The scattering parameter of the tail (r − 1)²/r⁸ outside a hard core in four dimensions, ℓ = 0, bounded by its Born series

In the continuum in four dimensions, H = −∇² + g v(r) (ħ = 1, mass ½), with v(r) = (r − 1)²/r⁸ outside a hard core at r = 1, where the wavefunction vanishes. At zero energy and ℓ = 0 the radial function R approaches 1 − a/r². How tightly do N Born terms confine a at g = −234 and g = 800, and what changes with v divided by r²?

Bounds are rounded outwards (lower ones down, upper ones up), as is the limit on the eigenvalues x, but coefficients in formulas go to the nearest. Percentages, except shares of μ, come from the printed numbers.

Expand r²R = Σ(−g)ⁿfₙ from the free solution f₀ = r² − 1. Later orders are bounded and solve −fₙ₊₁″ + fₙ₊₁′/r = v fₙ with fₙ₊₁(1) = 0. Then a = 1 + m₀g − m₁g² + m₂g³ − …, with mₙ = fₙ₊₁(∞).

v f₀ = 1/r⁴ − 2/r⁵ + 2/r⁷ − 1/r⁸
f₁ = 47/1680 − 1/(8r²) + 2/(15r³) − 2/(35r⁵) + 1/(48r⁶)
m₀ = 47/1680 ≈ 0.02797619
v f₁ = 47/(1680r⁶) − 47/(840r⁷) − 163/(1680r⁸) + 23/(60r⁹) − 47/(120r¹⁰) + 8/(105r¹¹) + 227/(1680r¹²) − 83/(840r¹³) + 1/(48r¹⁴)
f₂ = 25489/403603200 − 47/(40320r⁴) + 47/(29400r⁵) + 163/(80640r⁶) − 23/(3780r⁷) + 47/(9600r⁸) − 8/(10395r⁹) − 227/(201600r¹⁰) + 83/(120120r¹¹) − 1/(8064r¹²)
m₁ = 25489/403603200 ≈ 0.00006315361
m₂ ≈ 2.038523×10⁻⁷, m₃ ≈ 6.883036×10⁻¹⁰, m₄ ≈ 2.344014×10⁻¹², m₅ ≈ 7.997111×10⁻¹⁵, m₆ ≈ 2.729496×10⁻¹⁷

These are moments of a positive measure μ on the eigenvalues x of the Birman–Schwinger kernel K = √v (−∇²)⁻¹ √v, and a − 1 = ∫ g dμ/(1 + gx). Here Tr K = 3/560 ≈ 0.0053571 and Tr K² = 3013/242161920 ≈ 0.000012442, which exceeds each x², so 0 < x < 1/283. For g > −283, Jensen's inequality for dμ shows that 1 + (47g/1680)/(1 + 0.00225741g) is below a for repulsion and above it for attraction. For x dμ it gives a ≤ 1 + 47g/1680 − 0.0000631536g²/(1 + 0.00322788g). For (1 − 283x)dμ, whose mean is (m₁ − 283m₂)/(m₀ − 283m₁) ≈ 0.000540732, it gives a ≥ 1 + 0.0119292g/(1 + 0.000540732g) + 0.0160470g/(1 + g/283). With m₀m₂ − m₁² ≈ 1.7146×10⁻⁹, m₀m₃ − m₁m₂ ≈ 6.3821×10⁻¹² and m₁m₃ − m₂² ≈ 1.9131×10⁻¹⁵, the two-point Gauss rule sharpens the first formula to 1 + (47g/1680 + 0.0000409777g²)/(1 + 0.00372214g + 1.11574×10⁻⁶ g²). Decimals are shown rounded, while these formulas, the Born sums and the bounds use unrounded ones. The tables use such rules for N moments, fixing nodes at the ends of the range as needed (Radau, Lobatto), and gaps are relative to a − 1 as found by direct integration.

At g = −234 the sector has no bound state, since 234 < 283:
N | Born sum | lower | upper | gap
1 | −5.546 | −36.9 | −5.5 | 137%
2 | −9.004 | −25.6 | −12.8 | 56%
3 | −11.62 | −23.9 | −19.6 | 19%
4 | −13.68 | −23.2 | −21.63 | 6.9%
5 | −15.32 | −22.36 | −21.835 | 2.3%
6 | −16.64 | −21.897 | −21.84741 | 0.22%
7 | −17.69 | −21.8500 | −21.847875 | 0.0093%
Direct integration (uncertified) gives −21.847889, so the four-term sum misses by 36% and the Gauss rule by 0.95%.

At g = 800 the series diverges, its radius being below m₀/m₁ ≈ 443.0:
N | Born sum | lower | upper | gap
1 | 23.38 | 6.8 | 23.4 | 159%
2 | −17.04 | 8.9 | 12.9 | 38%
3 | 87.34 | 11.01 | 12.10 | 10%
4 | −194.6 | 11.35 | 11.71 | 3.4%
5 | 573.5 | 11.401 | 11.479 | 0.75%
6 | −1523 | 11.4639 | 11.4742 | 0.098%
7 | 4201 | 11.46436 | 11.46538 | 0.0097%
Direct integration (uncertified) gives 11.46527, so the upper bound has 68% of the slack at N = 4.

With v divided by r²:
v f₀ = 1/r⁶ − 2/r⁷ + 2/r⁹ − 1/r¹⁰
f₁ = 19/5040 − 1/(24r⁴) + 2/(35r⁵) − 2/(63r⁷) + 1/(80r⁸)
m₀ = 19/5040 ≈ 0.003769841
v f₁ = 19/(5040r⁸) − 19/(2520r⁹) + 19/(5040r¹⁰) − 1/(24r¹²) + 59/(420r¹³) − 131/(840r¹⁴) + 8/(315r¹⁵) + 383/(5040r¹⁶) − 143/(2520r¹⁷) + 1/(80r¹⁸)
f₂ = 1229/385945560 − 19/(241920r⁶) + 19/(158760r⁷) − 19/(403200r⁸) + 1/(2880r¹⁰) − 59/(60060r¹¹) + 131/(141120r¹²) − 8/(61425r¹³) − 383/(1128960r¹⁴) + 143/(642600r¹⁵) − 1/(23040r¹⁶)
m₁ = 1229/385945560 ≈ 3.184387×10⁻⁶
m₂ ≈ 3.299953×10⁻⁹, m₃ ≈ 3.509840×10⁻¹²
Now Tr K = 1/630 ≈ 0.0015873 and Tr K² = 193/160392960 ≈ 1.2033×10⁻⁶, so 0 < x < 1/911. For g > −911, 1 + 0.00106841g/(1 + 0.000205014g) + 0.00270143g/(1 + g/911) ≤ a ≤ 1 + 19g/5040 − (3.18439×10⁻⁶ g²)/(1 + 0.00103629g). At g = −234 that is −0.11324 ≤ a ≤ −0.11232, around the integrated −0.1128215, a gap of 0.083% instead of 19%. The Gauss rule 1 + (19g/5040 + 1.27917×10⁻⁶ g²)/(1 + 0.00118402g + 1.24784×10⁻⁷ g²) gives a ≤ −0.1128131. Numerically, the largest x is 1/934.9 instead of 1/293.0, and its share of μ 76% instead of 62%.